Bounds on ground-state correlations in the spinless model with two repulsions on the tetragonal lattice at n = 1/3

Spinless fermions move on an infinite three-dimensional lattice. The bond vectors, in the lattice basis, are of four types:
  α (in the layers): (1,0,0), (0,1,0), with t = 1, V = 2
  β (between layers): (0,0,1), with t = 0.8, V = 1.6
  γ (farther pairs): (1,1,0), (1,−1,0), with t = 0, V = 1.5
  δ (farther pairs): (1,0,1), (1,0,−1), (0,1,1), (0,1,−1), with t = 0, V = 1.5
Each site has 18 bonds.

  H = Σ_bonds [−t T_ij + V n_i n_j],

with T_ij = c†_i c_j + h.c. and n_i = c†_i c_i. There are n = 1/3 fermions per site, and e is the ground-state energy per site. What can be proved about ⟨n(000) n(010)⟩ and ⟨T(000,010)⟩ and about other local means, in any ground state averaged over the translations and point symmetries of H? Sites are named by position, so 100 is the site at (1,0,0).

Bounds and proved ranges are rounded outwards (lower ends down, upper ends up). Percentages and ratios come from the printed numbers.

The state's expectation values (moments) have the given density, and obey four more kinds of constraint. Minimizing and maximizing a mean over all symmetric moments that do so is a semidefinite program, whose dual certifies the range.

Positivity: ⟨O†O⟩ ≥ 0 for every O on one bond, and for all linear combinations of the following. Operators are taken from windows: those of radius 0 and 1, counted in bonds, around the sites 000 001 010 011 100 101 110 111 hold 8 and 56 sites. The largest supplies c_i. That of radius 0 supplies n_i; c†_i c_j; c_i c_j; ñ_i c_j; ñ_i c_l. Here a pair i, j is a bond; l is two bonds from i; ñ_i = n_i − ½. Adjoints are included. Positivity is also imposed for all O on the sites 000 001 010 011 100 110. These involve 353 moments and give e ≥ 0.118.

Energy: a ground state lies below every trial state. Uncorrelated sites, filled at random, have energy 73/45. A Hartree–Fock state in a doubled cell (densities that differ by up to 0.51 on equivalent sites) gives e ≤ 0.516. Separate rods holding 1/2 of the bonds, in matrix-product states of bond dimension 50, give e ≤ 0.708. So the moments' energy is held below 0.516.

Stationarity: ⟨[H, O]⟩ = 0 for every number-conserving O. A search among O of low degree gave no independent equations with no new moments.

Stability: the state is a ground state of H − μN for some chemical potential μ, so ⟨O†[H − μN, O]⟩ ≥ 0. This is imposed for linear combinations of one-site operators from the window of radius 0. Since μ is unknown, they have to conserve N. For Hermitian O it is the sum rule ⟨[O, [H, O]]⟩ ≥ 0:
  O = n(000) gives 1.6⟨T(000,001)⟩ + 4⟨T(000,010)⟩ ≥ 0.

The table has the proved ranges as constraints are added, and then as some are weakened again.
constraints | ⟨n(000) n(010)⟩ | ⟨T(000,010)⟩ | seconds
single bonds and energy | 0.000 to 0.298 | −0.525 to 0.667 | <0.1
positivity and energy | 0.000 to 0.165 | 0.000 to 0.401 | 2
+ stationarity | 0.000 to 0.165 | 0.000 to 0.401 | 2
+ stability | 0.000 to 0.165 | 0.000 to 0.401 | 2
no energy ceiling | 0.000 to 0.334 | −0.078 to 0.401 | 2
no energy ceiling and no stability | 0.000 to 0.334 | −0.401 to 0.401 | 2
For ⟨n(000) n(010)⟩, stationarity leaves the range as it is. With no ceiling it is 2.0 times as wide. For ⟨T(000,010)⟩, stationarity leaves the range as it is. With no ceiling it is 1.2 times as wide, and there stability cuts 40% of the range.

With all constraints, the proved ranges are these, beside uncertified values.
mean | bonds apart | proved range | best trial state
⟨T(000,010)⟩ | 1 | 0.000 to 0.401 | 0.230
⟨T(000,001)⟩ | 1 | −0.246 to 0.548 | 0.240
⟨T(000,011)⟩ | 1 | −0.183 to 0.217 | 0.035
⟨T(000,110)⟩ | 1 | −0.273 to 0.334 | 0.079
⟨T(000,111)⟩ | 2 | −0.232 to 0.214 | −0.048
⟨n(000) n(010)⟩ | 1 | 0.000 to 0.165 | 0.032
⟨n(000) n(001)⟩ | 1 | 0.000 to 0.279 | 0.150
⟨n(000) n(011)⟩ | 1 | 0.000 to 0.150 | 0.045
⟨n(000) n(110)⟩ | 1 | 0.000 to 0.253 | 0.175
⟨n(000) n(111)⟩ | 2 | 0.015 to 0.324 | 0.175

The energy itself is known to 36% of the 1.106 gained over the uncorrelated sites: 0.118 ≤ e ≤ 0.516.